H₅⁴⁺ as a centred square, lowest π state: a lower bound from the local energy of a combination of Slater functions

An electron moves around these fixed nuclei, with positions (x, y, z) in bohr:
  1: charge 1 at (0, 0, 0)
  2: charge 1 at (1.6, 0, 0)
  3: charge 1 at (0, 1.6, 0)
  4: charge 1 at (−1.6, 0, 0)
  5: charge 1 at (0, −1.6, 0)
E is the lowest level that is odd in z. In atomic units, without the constant repulsion between the nuclei, H = −∇²/2 + V, where V is the sum over the nuclei of −(charge)/(distance from the nucleus). The lowest such state is χ = z times a positive function, as it has no nodes beyond those that its symmetry forces. Since ∇²χ = 0, ∇²(χf) = χΔf, where Δf = ∇²f + 2∇χ·∇f/χ.
A variational calculation with many Gaussians gives E ≈ −1.6716 (computed). The task is to prove a lower bound without a basis set.

Terms that are alike share a coefficient, and are written as sums:
  Σ is over all the nuclei
  Σ_A is over nucleus 1
  Σ_B is over nuclei 2, 3, 4 and 5
  Σ_K is over the pairs (1, 2), (1, 3), (1, 4) and (1, 5), 1.6 apart
  Σ_L is over the pairs (2, 3), (2, 5), (3, 4) and (4, 5), 2.3 apart
  Σ_T is over the triples (1, 2, 3), (1, 2, 5), (1, 3, 4) and (1, 4, 5)
Inside a sum, a, b and d are the electron's distances from the first, second and third nucleus. So |∇a| = 1 and Δa = 4/a, and c = ∇a·∇b is the cosine of the angle between the directions to the two nuclei. Also r² = x² + y² + z².

For a positive function P, which may have cusps but no kink across a surface, the local energy of φ = χP is
  W = Hφ/φ = V − ΔP/(2P).
For any state ψ of this symmetry, integration by parts gives ⟨ψ|H − W|ψ⟩ = ∫|∇ψ − ψ∇φ/φ|²/2 ≥ 0, so E ≥ inf W (Barta's inequality). If P is a linear combination of fixed functions, W ≥ a given bound is one linear constraint on the coefficients for each point, so the best bound comes from linear programs, and needs no integrals. Only a few constraints are active. Adding a multiple of f to P changes W at the rate ((V − W)f − Δf/2)/P. The sum of these rates, weighted by the active constraints' Lagrange multipliers, is the rate at which the best bound starts to change, so it gives the coefficient's sign. The exception is an f that outgrows P far away, as a negative coefficient would then make P negative. Limits are for ε → 0⁺. Where W diverges, the constraint is that its leading coefficient is not negative, and the rates are those of that coefficient. The rates use the printed coefficients. Multipliers and optimized values are only computed. The multipliers add up to 1, apart from those where W diverges, and negligible ones are left out. “Proved” means that P > 0 and W ≥ the bound were verified for all configurations by interval arithmetic on boxes, with 1/r as a coordinate far away, and with each pole bounded through its coefficient. Proved bounds are rounded down, and the gaps and their percentages come from the bounds and E as printed.

Far away, W tends to −k²/2 if P falls off as exp(−kr), so the bound can only approach E if k ≤ √(−2E) ≈ 1.83. Start with equal orbitals on all the nuclei, P = Σ(exp(−1.7a)). At a nucleus, W has a pole with coefficient 3.4/P minus the charge. For one nucleus of each kind:
  nucleus 1: P ≈ 1.263, coefficient 1.692
  nucleus 2: P ≈ 1.113, coefficient 2.055
No pole is negative, and E ≥ −2.07 is proved, which leaves a gap of 0.40 to the computed E. W is lowest at (0, 0, 1.5), 1.5 from nucleus 1, which is constraint (1).

Each new term comes from a scan of simple ones, with exponents and constants sized from the variational calculation. Every candidate in turn is added, with all the coefficients roughly optimized, and is set aside if that fails or makes them very large. One of the rest is picked by how close its bound comes to the computed E, with a penalty for a long formula. The other candidates shown are sampled afterwards, favouring those that gain, but leaving out any that beat it or nearly tie. Pairs of the candidates shown are tried too, though some may be skipped. A pair is kept only if it looks clearly better than those tried that include the term picked and have no tiny coefficient. The search also tries dropping a term that it added earlier. These tries are reported only when they are adopted.

Round 1. About 70 candidates are tried for a term βf, including these:
  f = Σ_L((a + b) exp(−0.85a − 0.85b)), Δf = Σ_L((4/a − 3.4(a + b)/a + 4/b − 3.4(a + b)/b − 3.4(1 + c) + 1.445(1 + c)(a + b)) exp(−0.85a − 0.85b)). It outgrows P far away, so β ≥ 0.
  f = exp(−1.7√(3 + r²)), Δf = (2.89r²/(3 + r²) + 1.7r²/((3 + r²)√(3 + r²)) − 8.5/√(3 + r²)) exp(−1.7√(3 + r²)).
  f = Σ_A(a exp(−1.7a)), Δf = Σ_A((4/a − 10.2 + 2.89a) exp(−1.7a)). It outgrows P far away, so β ≥ 0.
  f = Σ_L((a − b)² exp(−0.85a − 0.85b)), Δf = Σ_L((8(a − b)/a − 3.4(a − b)²/a − 8(a − b)/b − 3.4(a − b)²/b + 4(1 − c) + 1.445(1 + c)(a − b)²) exp(−0.85a − 0.85b)).
  f = Σ_K((a + b)² exp(−0.85a − 0.85b)), Δf = Σ_K((8(a + b)/a − 3.4(a + b)²/a + 8(a + b)/b − 3.4(a + b)²/b + 4(1 + c) − 6.8(1 + c)(a + b) + 1.445(1 + c)(a + b)²) exp(−0.85a − 0.85b)). It outgrows P far away, so β ≥ 0.
With all the coefficients optimized again:
  f | rate at (1) | best β | bound
  Σ_L((a + b) exp(−0.85a − 0.85b)) | 0.52 | 0.073 | −2.04
  exp(−1.7√(3 + r²)) | 0.076 | 25 | −1.96
  Σ_A(a exp(−1.7a)) | 0.43 | 1.1 | −1.98
  Σ_L((a − b)² exp(−0.85a − 0.85b)) | −0.59 | −0.40 | −1.85
  Σ_K((a + b)² exp(−0.85a − 0.85b)) | 4.8 | 0.0050 | −2.05
Keep Σ_L((a − b)² exp(−0.85a − 0.85b)), so that P = Σ(exp(−1.7a)) + β Σ_L((a − b)² exp(−0.85a − 0.85b)).
With β = −0.4, E ≥ −1.846 is proved, which leaves a gap of 0.17.
At the optimum, the active constraint is:
  (1) (0, 1.08, 1.2), 1.3 from nucleus 3: multiplier 1

Round 2. About 70 candidates are tried for a term γf, including these:
  f = Σ_T(exp(−0.57a − 0.57b − 0.57d)).
  f = Σ_L(exp(−1.7a − 0.85b) + exp(−0.85a − 1.7b)), Δf = Σ_L((−6.8/a − 3.4/b + 0.7225(5 + 4c)) exp(−1.7a − 0.85b) + (−3.4/a − 6.8/b + 0.7225(5 + 4c)) exp(−0.85a − 1.7b)).
  f = Σ_A(exp(−1.7a)/(2 + a)), Δf = Σ_A((−6.8/(a(2 + a)) + 2.89/(2 + a) − 4/(a(2 + a)²) + 3.4/(2 + a)² + 2/(2 + a)³) exp(−1.7a)).
  f = Σ_L((a + b)² exp(−0.85a − 0.85b)), Δf = Σ_L((8(a + b)/a − 3.4(a + b)²/a + 8(a + b)/b − 3.4(a + b)²/b + 4(1 + c) − 6.8(1 + c)(a + b) + 1.445(1 + c)(a + b)²) exp(−0.85a − 0.85b)). It outgrows P far away, so γ ≥ 0.
  f = Σ_K((b − a) exp(−1.7b)), Δf = Σ_K((−4/a + 4/b − 6.8(b − a)/b + 3.4(c − 1) + 2.89(b − a)) exp(−1.7b)).
With all the coefficients optimized again:
  f | rate at (1) | best γ | bound
  Σ_T(exp(−0.57a − 0.57b − 0.57d)) | 0.12 | 5.7 | −1.792
  Σ_L(exp(−1.7a − 0.85b) + exp(−0.85a − 1.7b)) | 0.0020 | no gain (meaning under about 1% of what is left to gain)
  Σ_A(exp(−1.7a)/(2 + a)) | −0.030 | −1.3 | −1.805
  Σ_L((a + b)² exp(−0.85a − 0.85b)) | −0.72 | no gain
  Σ_K((b − a) exp(−1.7b)) | 0.41 | 0.095 | −1.827
Keep Σ_T(exp(−0.57a − 0.57b − 0.57d)), so that P = Σ(exp(−1.7a)) + β Σ_L((a − b)² exp(−0.85a − 0.85b)) + γ Σ_T(exp(−0.57a − 0.57b − 0.57d)).
With γ = 6 and β = −0.5, E ≥ −1.795 is proved, which leaves a gap of 0.12.

Round 3. So far k = 1.7. Try other values in P = Σ(exp(−ka)) + β Σ_L((a − b)² exp(−0.5ka − 0.5kb)) + γ Σ_T(exp(−ka/3 − kb/3 − kd/3)), with k/3 rounded up to two digits, optimizing the coefficients for each:
  k = 1.3: −1.918
  k = 1.4: −1.815
  k = 1.5: −1.766
  k = 1.8: −1.858
  k = 1.7: −1.792
Keep k = 1.5, so that P = Σ(exp(−1.5a)) + β Σ_L((a − b)² exp(−0.75a − 0.75b)) + γ Σ_T(exp(−0.5a − 0.5b − 0.5d)).
With γ = 4 and β = −0.33, E ≥ −1.768 is proved, which leaves a gap of 0.096.
At the optimum, the active constraints are:
  (1) (0, 0, 1.2), 1.2 from nucleus 1: multiplier 0.91
  (2) (1.44, 0, 0.48), 0.51 from nucleus 2: multiplier 0.09

Round 4. About 70 candidates are tried for a term δf, including these:
  f = Σ_A(a² exp(−3a)), Δf = Σ_A((10 − 24a + 9a²) exp(−3a)).
  f = Σ_L((a + b)² exp(−0.75a − 0.75b)), Δf = Σ_L((8(a + b)/a − 3(a + b)²/a + 8(a + b)/b − 3(a + b)²/b + 4(1 + c) − 6(1 + c)(a + b) + 1.125(1 + c)(a + b)²) exp(−0.75a − 0.75b)). It outgrows P far away, so δ ≥ 0.
  f = Σ_K(a² exp(−1.5b)), Δf = Σ_K((10 − 6a²/b + 2.25a² − 6ac) exp(−1.5b)). It outgrows P far away, so δ ≥ 0.
  f = r² exp(−1.5√(3 + r²)), Δf = (10 + 2.25r⁴/(3 + r²) + 1.5r⁴/((3 + r²)√(3 + r²)) − 13.5r²/√(3 + r²)) exp(−1.5√(3 + r²)). It outgrows P far away, so δ ≥ 0.
  f = Σ_A(a² exp(−6a)), Δf = Σ_A((10 − 48a + 36a²) exp(−6a)).
  f = Σ_L(exp(−0.75a − 0.75b)/(a + b)), Δf = Σ_L((−3/(a(a + b)) − 3/(b(a + b)) + 1.125(1 + c)/(a + b) − 4/(a(a + b)²) − 4/(b(a + b)²) + 3(1 + c)/(a + b)² + 4(1 + c)/(a + b)³) exp(−0.75a − 0.75b)).
With all the coefficients optimized again:
  f | rates at (1), (2) | weighted sum | best δ | bound
  Σ_A(a² exp(−3a)) | 0.024, −0.013 | 0.021 | 2.4 | −1.731
  Σ_L((a + b)² exp(−0.75a − 0.75b)) | −0.99, −3.2 | −1.2 | no gain
  Σ_K(a² exp(−1.5b)) | −0.49, 0.030 | −0.44 | no gain
  r² exp(−1.5√(3 + r²)) | −0.071, −0.089 | −0.073 | no gain
  Σ_A(a² exp(−6a)) | −0.0018, −0.0010 | −0.0017 | −5.7 | −1.753
  Σ_L(exp(−0.75a − 0.75b)/(a + b)) | −0.0164, 0.105 | −0.0055 | −1.6 | −1.762
Keep Σ_A(a² exp(−3a)), so that P = Σ(exp(−1.5a)) + β Σ_L((a − b)² exp(−0.75a − 0.75b)) + γ Σ_T(exp(−0.5a − 0.5b − 0.5d)) + δ Σ_A(a² exp(−3a)).
With δ = 2.4, γ = 4 and β = −0.29, E ≥ −1.732 is proved, which leaves a gap of 0.060.
At the optimum, the active constraints are:
  (1) (0, 0, 1.6), 1.6 from nucleus 1: multiplier 0.72
  (2) (0, 1.3, 0.8), 0.85 from nucleus 3: multiplier 0.25
  (3) (0, 0, 0.3), 0.30 from nucleus 1: multiplier 0.03

Round 5. About 70 candidates are tried for a term ηf, including these:
  f = Σ_K(exp(−0.75a − 0.75b)), Δf = Σ_K((−3/a − 3/b + 1.125 + 1.125c) exp(−0.75a − 0.75b)).
  f = Σ_A(a exp(−1.5a)), Δf = Σ_A((4/a − 9 + 2.25a) exp(−1.5a)). It outgrows P far away, so η ≥ 0.
  f = Σ_L(exp(−0.3a − 1.2b) + exp(−1.2a − 0.3b)), Δf = Σ_L((−1.2/a − 4.8/b + 0.09(17 + 8c)) exp(−0.3a − 1.2b) + (−4.8/a − 1.2/b + 0.09(17 + 8c)) exp(−1.2a − 0.3b)).
  f = z² exp(−3√(3 + r²)), Δf = (6 + 9r²z²/(3 + r²) + 3r²z²/((3 + r²)√(3 + r²)) − 27z²/√(3 + r²)) exp(−3√(3 + r²)).
  f = Σ_K(exp(−1.5a − 0.75b)), Δf = Σ_K((−6/a − 3/b + 2.8125 + 2.25c) exp(−1.5a − 0.75b)).
  f = Σ_B(a² exp(−1.5a)), Δf = Σ_B((10 − 12a + 2.25a²) exp(−1.5a)). It outgrows P far away, so η ≥ 0.
  f = Σ_K(exp(−1.5b)/(5 + a)), Δf = Σ_K((−6/(b(5 + a)) + 2.25/(5 + a) − 4/(a(5 + a)²) + 3c/(5 + a)² + 2/(5 + a)³) exp(−1.5b)).
With all the coefficients optimized again:
  f | rates at (1), (2), (3) | weighted sum | best η | bound
  Σ_K(exp(−0.75a − 0.75b)) | −0.0046, 0.011, 0.29 | 0.0081 | 3.5 | −1.726
  Σ_A(a exp(−1.5a)) | 0.035, −0.038, −0.63 | −0.0032 | no gain
  Σ_L(exp(−0.3a − 1.2b) + exp(−1.2a − 0.3b)) | −0.074, 0.14, −0.55 | −0.035 | −1.0 | −1.716
  z² exp(−3√(3 + r²)) | 0.0032, −0.0010, −0.0036 | 0.0019 | 11 | −1.722
  Σ_K(exp(−1.5a − 0.75b)) | −0.021, −0.0047, 1.0 | 0.014 | no gain
  Σ_B(a² exp(−1.5a)) | −0.075, −0.56, −0.83 | −0.22 | no gain
  Σ_K(exp(−1.5b)/(5 + a)) | −0.0090, 0.024, −0.038 | −0.0016 | −7.3 | −1.726
Keep Σ_L(exp(−0.3a − 1.2b) + exp(−1.2a − 0.3b)), so that P = Σ(exp(−1.5a)) + β Σ_L((a − b)² exp(−0.75a − 0.75b)) + γ Σ_T(exp(−0.5a − 0.5b − 0.5d)) + δ Σ_A(a² exp(−3a)) + η Σ_L(exp(−0.3a − 1.2b) + exp(−1.2a − 0.3b)).
With η = −1, δ = 4, γ = 10 and β = 0.12, E ≥ −1.718 is proved, which leaves a gap of 0.046.

Round 6. About 60 candidates are tried for a term ζf, including these:
  f = Σ_K(ab exp(−0.75a − 0.75b)), Δf = Σ_K((4a/b + 4b/a − 1.5a(3 + c) − 1.5b(3 + c) + 2c + 1.125ab(1 + c)) exp(−0.75a − 0.75b)). It outgrows P far away, so ζ ≥ 0.
  f = Σ_K(exp(−1.5a − 1.5b)), Δf = Σ_K((−6/a − 6/b + 4.5 + 4.5c) exp(−1.5a − 1.5b)).
  f = z² exp(−3√(3 + r²)).
  f = Σ_K(exp(−1.5b)/(5 + a)).
  f = Σ_K((a − b) exp(−1.5a)), Δf = Σ_K((4/a − 4/b − 9 + 6b/a + 2.25a − 2.25b + 3c) exp(−1.5a)).
  f = Σ_K(exp(−1.5a)/(2 + b)), Δf = Σ_K((−6/(a(2 + b)) + 2.25/(2 + b) − 4/(b(2 + b)²) + 3c/(2 + b)² + 2/(2 + b)³) exp(−1.5a)).
  f = exp(−3√(3 + r²)), Δf = (9r²/(3 + r²) + 3r²/((3 + r²)√(3 + r²)) − 15/√(3 + r²)) exp(−3√(3 + r²)).
With all the coefficients optimized again:
  f | best ζ | bound
  Σ_K(ab exp(−0.75a − 0.75b)) | no gain
  Σ_K(exp(−1.5a − 1.5b)) | −0.93 | −1.714
  z² exp(−3√(3 + r²)) | 48 | −1.707
  Σ_K(exp(−1.5b)/(5 + a)) | 6.6 | −1.716
  Σ_K((a − b) exp(−1.5a)) | no gain
  Σ_K(exp(−1.5a)/(2 + b)) | −0.44 | −1.716
  exp(−3√(3 + r²)) | −68 | −1.714
Keep z² exp(−3√(3 + r²)), so that P = Σ(exp(−1.5a)) + β Σ_L((a − b)² exp(−0.75a − 0.75b)) + γ Σ_T(exp(−0.5a − 0.5b − 0.5d)) + δ Σ_A(a² exp(−3a)) + η Σ_L(exp(−0.3a − 1.2b) + exp(−1.2a − 0.3b)) + ζz² exp(−3√(3 + r²)).
With ζ = 50, η = −1.8, δ = 5, γ = 28 and β = 0.6, E ≥ −1.709 is proved, which leaves a gap of 0.037.
At the optimum, the active constraints are:
  (1) (0, 1.2, 1), 1.1 from nucleus 3: multiplier 0.63
  (2) (0, 0, 1.2), 1.2 from nucleus 1: multiplier 0.23
  (3) (1.3, 1.3, 0), 1.3 from nuclei 2 and 3: multiplier 0.12
  (4) (0, 0, 0.3), 0.30 from nucleus 1: multiplier 0.02

Round 7. About 60 candidates are tried for a term κf, including these:
  f = Σ_A(exp(−1.5a)/(5 + a)), Δf = Σ_A((−6/(a(5 + a)) + 2.25/(5 + a) − 4/(a(5 + a)²) + 3/(5 + a)² + 2/(5 + a)³) exp(−1.5a)).
  f = Σ_K(ab exp(−1.5a − 1.5b)), Δf = Σ_K((4a/b + 4b/a − 9a − 9b + 2c + 4.5ab − 3ac − 3bc + 4.5abc) exp(−1.5a − 1.5b)).
  f = Σ_K(a² exp(−1.5b)). It outgrows P far away, so κ ≥ 0.
  f = exp(−1.5√(10 + r²)), Δf = (2.25r²/(10 + r²) + 1.5r²/((10 + r²)√(10 + r²)) − 7.5/√(10 + r²)) exp(−1.5√(10 + r²)).
  f = Σ_K((a + b) exp(−0.75a − 0.75b)), Δf = Σ_K((4/a + 4/b − 9 − 3a/b − 3b/a + 1.125a + 1.125b − 3c + 1.125ac + 1.125bc) exp(−0.75a − 0.75b)). It outgrows P far away, so κ ≥ 0.
  f = Σ_T((a + b + d) exp(−0.5a − 0.5b − 0.5d)). It outgrows P far away, so κ ≥ 0.
  f = Σ_K(exp(−1.5a)/(2 + b)).
With all the coefficients optimized again:
  f | rates at (1), (2), (3), (4) | weighted sum | best κ | bound
  Σ_A(exp(−1.5a)/(5 + a)) | −0.00078, 0.00080, −0.00092, 0.036 | 0.00030 | 26 | −1.707
  Σ_K(ab exp(−1.5a − 1.5b)) | 0.0032, 0.0032, 0.0025, −0.065 | 0.0018 | 1.8 | −1.703
  Σ_K(a² exp(−1.5b)) | −0.11, −0.094, −0.088, −0.095 | −0.10 | no gain
  exp(−1.5√(10 + r²)) | −0.00022, −0.00014, −0.00021, −0.0013 | −0.00022 | −350 | −1.690
  Σ_K((a + b) exp(−0.75a − 0.75b)) | −0.028, −0.015, −0.020, −0.19 | −0.027 | no gain
  Σ_T((a + b + d) exp(−0.5a − 0.5b − 0.5d)) | −0.036, −0.033, −0.026, −0.26 | −0.039 | no gain
  Σ_K(exp(−1.5a)/(2 + b)) | −0.0038, 0.0042, −0.0053, 0.19 | 0.0017 | 3.5 | −1.707
Keep exp(−1.5√(10 + r²)), so that P = Σ(exp(−1.5a)) + β Σ_L((a − b)² exp(−0.75a − 0.75b)) + γ Σ_T(exp(−0.5a − 0.5b − 0.5d)) + δ Σ_A(a² exp(−3a)) + η Σ_L(exp(−0.3a − 1.2b) + exp(−1.2a − 0.3b)) + ζz² exp(−3√(3 + r²)) + κ exp(−1.5√(10 + r²)).
With κ = −400, ζ = 400, η = −4.3, δ = 11, γ = 107.4 and β = 2.14, E ≥ −1.6902 is proved, which leaves a gap of 0.019.
At the optimum, the active constraints are:
  (1) (0, 1.3, 1.3), 1.3 from nucleus 3: multiplier 0.88
  (2) (0, 0, 0.7), 0.70 from nucleus 1: multiplier 0.11
  (3) (2, 0, 0), 0.40 from nucleus 2: multiplier 0.01

Round 8. About 55 candidates are tried for a term νf, including these:
  f = Σ_K(exp(−0.75a − 0.75b)/(a + b)), Δf = Σ_K((−3/(a(a + b)) − 3/(b(a + b)) + 1.125(1 + c)/(a + b) − 4/(a(a + b)²) − 4/(b(a + b)²) + 3(1 + c)/(a + b)² + 4(1 + c)/(a + b)³) exp(−0.75a − 0.75b)).
  f = Σ_A(exp(−1.5a)), Δf = Σ_A((2.25 − 6/a) exp(−1.5a)).
  f = Σ_B(a exp(−6a)), Δf = Σ_B((4/a − 36 + 36a) exp(−6a)).
  f = Σ_K(exp(−1.5a − 1.5b)).
With all the coefficients optimized again:
  f | rates at (1), (2), (3) | weighted sum | best ν | bound
  Σ_K(exp(−0.75a − 0.75b)/(a + b)) | −0.00080, 0.0026, 0.0033 | −0.00039 | −2.7 | −1.6869
  Σ_A(exp(−1.5a)) | −0.000911, 0.00805, −0.00494 | 0.000034 | no gain
  Σ_B(a exp(−6a)) | −0.00018, −0.000041, 0.022 | 0.000057 | no gain
  Σ_K(exp(−1.5a − 1.5b)) | −0.00061, 0.0017, 0.0024 | −0.00033 | −4.6 | −1.6857
Keep Σ_K(exp(−1.5a − 1.5b)), so that P = Σ(exp(−1.5a)) + β Σ_L((a − b)² exp(−0.75a − 0.75b)) + γ Σ_T(exp(−0.5a − 0.5b − 0.5d)) + δ Σ_A(a² exp(−3a)) + η Σ_L(exp(−0.3a − 1.2b) + exp(−1.2a − 0.3b)) + ζz² exp(−3√(3 + r²)) + κ exp(−1.5√(10 + r²)) + ν Σ_K(exp(−1.5a − 1.5b)).
With ν = −4.6, κ = −140, ζ = 120, η = −2.34, δ = 2, γ = 38.5 and β = 0.86, E ≥ −1.6859 is proved, which leaves a gap of 0.014.

In all, P = Σ(exp(−1.5a)) + 0.86 Σ_L((a − b)² exp(−0.75a − 0.75b)) + 38.5 Σ_T(exp(−0.5a − 0.5b − 0.5d)) + 2 Σ_A(a² exp(−3a)) − 2.34 Σ_L(exp(−0.3a − 1.2b) + exp(−1.2a − 0.3b)) + 120z² exp(−3√(3 + r²)) − 140 exp(−1.5√(10 + r²)) − 4.6 Σ_K(exp(−1.5a − 1.5b))
gives E ≥ −1.6859. The gap is 0.86% of the binding energy, −E.